4 to 30 fermions held together by a Gaussian well in two dimensions

N identical fermions move in the two-dimensional continuum at zero total momentum, with H = Σpᵢ²/2m + Σv(rᵢⱼ) over all pairs and v(r) = −8 exp(−r²). Units are ħ = m = 1. They have two spin states. Bound the bottom E of the spectrum when these hold 2 + 2, 5 + 2, 7 + 7 or 15 + 15 particles.

Bounds are rounded outwards (lower ones down, upper ones up), with each boson energy in the summary rounded up. Gaps come from the printed numbers.

Pairs. At zero total momentum H is the sum over pairs of ap² + v with a = 2/N (Hall–Post), so an even pair is above that operator's lowest even level, and an odd pair above its lowest odd one (0 if there is none). Even pairs outnumber odd ones by at most Σ(column − row) over the Young diagram whose columns are the spin populations.
Stars. H is also half the sum, over each choice of a central particle, of the others moving independently around it in ap² + v with a = 1/(N − 1) (Lévy-Leblond). They must fill its levels by Pauli's rule. Let Fₙ be the sum of the lowest n states; labels such as 1p count the levels within a partial wave. A spin state with n particles then contributes [(N − n)Fₙ + nFₙ₋₁]/2.
Upper bounds come from determinants of oscillator orbitals, the lowest being exp(−r²/2s), filled in the order x, y, xx, xy, …. With Q quanta, their internal kinetic energy is (Q + (N − 1))/2s, and their potential energy is a sum of Talmi integrals Iₖ, the means of v in the densities r²ᵏ exp(−r²/2s). As v is concave in r², any tangent α + λr² lies above it, and that solvable problem bounds E from the same side (envelope theory).

N = 2 + 2. At a = 1/2 the even and odd levels are at least −4.517 and −1.651. The diagram gives 0, so at least 3 of the 6 pairs are odd, and E ≥ 3 × (−4.517) + 3 × (−1.651) ≥ −18.51. At a = 1/3 the lowest states are at or above −5.077 (1s) and −2.545 (1p ×2), so E ≥ 2 F₂ + 2 F₁ = 2 × (−7.622) + 2 × (−5.077) ≥ −25.40. The determinant has Q = 2 and ⟨H⟩ = 2.5/s + (11/4)I₀ + (5/2)I₁ + (3/4)I₂. At s = 0.204, I₀, I₁, … ≈ −5.682, −4.035, −2.866, so ⟨H⟩ ≈ 12.255 − 27.863 and E ≤ −15.60. The tangent at r = 0.741 has α ≈ −7.157 and λ ≈ 4.620, so E ≤ 6α + 5√(8λ) ≤ −12.54.

N = 5 + 2. At a = 2/7 the even and odd levels are at least −5.269 and −2.869. The diagram gives −9, so at least 15 of the 21 pairs are odd, and E ≥ 6 × (−5.269) + 15 × (−2.869) ≥ −74.7. At a = 1/6 the lowest states are at or above −5.861 (1s), −3.906 (1p ×2), −2.336 (2s) and −2.161 (1d ×2), so E ≥ F₅ + 2.5 F₄ + 2.5 F₂ + F₁ = 1 × (−18.170) + 2.5 × (−16.009) + 2.5 × (−9.767) + 1 × (−5.861) ≥ −88.5. The determinant has Q = 7 and ⟨H⟩ = 6.5/s + (79/16)I₀ + (221/16)I₁ − (63/16)I₂ + (99/16)I₃. At s = 0.15, I₀, I₁, … ≈ −6.1538, −4.7337, −3.6413, −2.8010, so ⟨H⟩ ≈ 43.33 − 98.76 and E ≤ −55.4. The tangent at r = 0.732 has α ≈ −7.190 and λ ≈ 4.681, so E ≤ 21α + 13√(14λ) ≤ −45.7.

N = 7 + 7. At a = 1/7 the even and odd levels are at least −6.008 and −4.172. The diagram gives −35, so at least 63 of the 91 pairs are odd, and E ≥ 28 × (−6.008) + 63 × (−4.172) ≥ −431.1. At a = 1/13 the lowest states are at or above −6.509 (1s), −5.101 (1p ×2), −3.860 (2s), −3.780 (1d ×2) and −2.717 (2p ×2), so E ≥ 7 F₇ + 7 F₆ = 7 × (−30.848) + 7 × (−28.131) ≥ −412.9. The determinant has Q = 22 and ⟨H⟩ = 17.5/s + ⟨V⟩. At s = 0.0994, ⟨H⟩ ≈ 176.1 − 464.7 and E ≤ −288.6. The tangent at r = 0.672 has α ≈ −7.3928 and λ ≈ 5.0930, so E ≤ 91α + 35√(28λ) ≤ −254.7.

N = 15 + 15. At a = 1/15 the even and odd levels are at least −6.607 and −5.285. The diagram gives −195, so at least 315 of the 435 pairs are odd, and E ≥ 120 × (−6.607) + 315 × (−5.285) ≥ −2458. At a = 1/29 the lowest states are at or above −6.985 (1s), −6.005 (1p ×2), −5.098 (2s), −5.063 (1d ×2), −4.231 (2p ×2), −4.160 (1f ×2), −3.443 (3s), −3.407 (2d ×2) and −3.299 (1g ×2), so E ≥ 15 F₁₅ + 15 F₁₄ = 15 × (−67.856) + 15 × (−64.557) ≥ −1987. The determinant has Q = 80 and ⟨H⟩ = 54.5/s + ⟨V⟩. At s = 0.0664, ⟨H⟩ ≈ 820.8 − 2278.7 and E ≤ −1457. The tangent at r = 0.651 has α ≈ −7.456 and λ ≈ 5.236, so E ≤ 435α + 109√(60λ) ≤ −1311.

Summary. The first bound puts every pair in the even level. The gap is between the best lower bound and the upper one, relative to the size of the lower bound.
N | no Pauli rule | parity | stars | upper bound | gap
2 + 2 | −27.11 | −18.51 | −25.40 | −15.60 | 16% (parity)
5 + 2 | −110.7 | −74.7 | −88.5 | −55.4 | 26% (parity)
7 + 7 | −546.8 | −431.1 | −412.9 | −288.6 | 30% (stars)
15 + 15 | −2875 | −2458 | −1987 | −1457 | 27% (stars)
Subtracting the energy of a Gaussian state of as many bosons proves that antisymmetry costs at least −18.51 + 26.99 = 8.48 for N = 4, −74.7 + 110.5 = 35.8 for N = 7, −412.9 + 546.4 = 133.5 for N = 14 and −1987 + 2873 = 886 for N = 30.